The best order of 5 unequal parallel dipoles in a linear harmonic trap

5 classical particles move on the x axis: 1 of kind A (moment q = 1, trap energy 1.5x²), 2 of kind B (moment q = 4, trap energy x²) and 2 of kind C (moment q = 4, trap energy 2x²). A pair at distance r adds qq′/r³. Find the order in the ground state, and enclose its energy E₀.

Bounds, including the cost of other orders, are rounded outwards (lower ones down, upper ones up), and the closest rival's energy down and its slack up. Percentages come from the printed bounds.

Clusters first. Write each trap energy as kx²/2. The k total 15, so Lagrange's identity bounds the trap energy below by Σ_pairs kk′r²/30, and each pair can be minimized alone.
pair | number | energy | best r | minimum
AB | 2 | (1/5)r² + 4/r³ | 1.974 | 1.2994
AC | 2 | (2/5)r² + 4/r³ | 1.719 | 1.9695
BB | 1 | (2/15)r² + 16/r³ | 2.825 | 1.7738
BC | 4 | (4/15)r² + 16/r³ | 2.46 | 2.6885
CC | 1 | (8/15)r² + 16/r³ | 2.141 | 4.0750
So E₀ ≥ 23.14. The sum of a triple's three such pair energies has the minimum (certified as below) BAB 4.724 (×1), BAC 6.673 (×4), CAC 9.391 (×1), BCB 8.350 (×2), BCC 11.648 (×2). Each pair lies in 3 triples, and dividing the total by 3 gives E₀ ≥ 26.93. The 5 clusters of 4, divided by 3, give 31.64.

In a fixed order each pair energy is convex in x′ − x, so it lies above its tangent at trial positions, a constant force 3qq′/r⁴. The particles then decouple. With G the net force on one from the others, minimizing kx²/2 − Gx gives E ≥ E_trial − Σ (kx − G)²/(2k) for that whole order. Take BCACB at −2.85, −1.12, 0, 1.12, 2.85. For each later particle, a row gives the distance, the pair energy and the force on that particle.
B₁ | 1.73, 3.0902, 5.359 | 2.85, 0.1728, 0.182 | 3.97, 0.2557, 0.193 | 5.7, 0.0864, 0.045
C₂ | 1.12, 2.8471, 7.626 | 2.24, 1.4236, 1.907 | 3.97, 0.2557, 0.193
A₃ | 1.12, 2.8471, 7.626 | 2.85, 0.1728, 0.182
C₄ | 1.73, 3.0902, 5.359
particle | G | kx | slack
B₁ | −5.779 | −5.7 | 0.0016
C₂ | −4.367 | −4.48 | 0.0016
A₃ | 0 | 0 | 0
C₄ | 4.367 | 4.48 | 0.0016
B₅ | 5.779 | 5.7 | 0.0016
The rows' pair energies sum to 3.6051 + 4.5264 + 3.0199 + 3.0902, and the trap adds 21.2626. The minimum for BCACB is therefore in [35.4978, 35.5042].

trial for BCACB | lower | upper | gap/E₀
equal spacing 1.4 from −2.8, matched to the equilibrium | −37 | 40 | 217%
equilibrium rounded to 0.1 | 34.69 | 35.58 | 2.5%
equilibrium rounded to 0.01 | 35.4978 | 35.5042 | 0.018%
equilibrium rounded to 0.001 | 35.503583 | 35.503661 | 0.00022%
Measured from the final upper bound, the cluster bounds leave 35%, 24% and 11%.

The closest rival, BACCB, taken at −2.7, −1.4, −0.3, 1.2, 2.9, has the unbalanced forces −0.505, −0.092, 0.904, −0.595, 0.489, so it can't go below its energy less its slack, 36.807 − 0.272 = 36.535. Certifying all 16 orders (up to reflection) at their equilibria, in interval arithmetic, took 0.02 s.
rank | order | spacings | E, at least
1 | BCACB | 1.74, 1.12, 1.12, 1.74 | 35.503655
2 | BACCB | 1.33, 1.12, 1.49, 1.73 | 36.78
3 | BBACC | 1.67, 1.14, 1.09, 1.56 | 39.89
4 | BBCAC | 1.67, 1.51, 1.09, 1.18 | 40.33
5 | BCABC | 1.72, 1.10, 1.09, 1.51 | 41.36
6 | BCBAC | 1.70, 1.45, 1.06, 1.16 | 42.80
7 | BACBC | 1.32, 1.10, 1.45, 1.51 | 42.90
8 | BABCC | 1.30, 1.07, 1.44, 1.54 | 43.42
9 | ACCBB | 1.16, 1.46, 1.51, 1.66 | 43.68
10 | ABCCB | 1.12, 1.47, 1.47, 1.71 | 44.29
11 | ACBCB | 1.14, 1.43, 1.44, 1.69 | 46.40
12 | CBABC | 1.49, 1.07, 1.07, 1.49 | 47.60
13 | CABBC | 1.15, 1.04, 1.42, 1.48 | 49.51
14 | ABCBC | 1.10, 1.45, 1.43, 1.49 | 50.81
15 | ABBCC | 1.09, 1.43, 1.41, 1.52 | 51.80
16 | ACBBC | 1.13, 1.40, 1.41, 1.47 | 53.33
The first equilibrium's energy is at most 35.503656. So 35.503655 ≤ E₀ ≤ 35.503656, and the ground state is BCACB. Any inequivalent order costs at least 1.2 more, about 3.4% of E₀.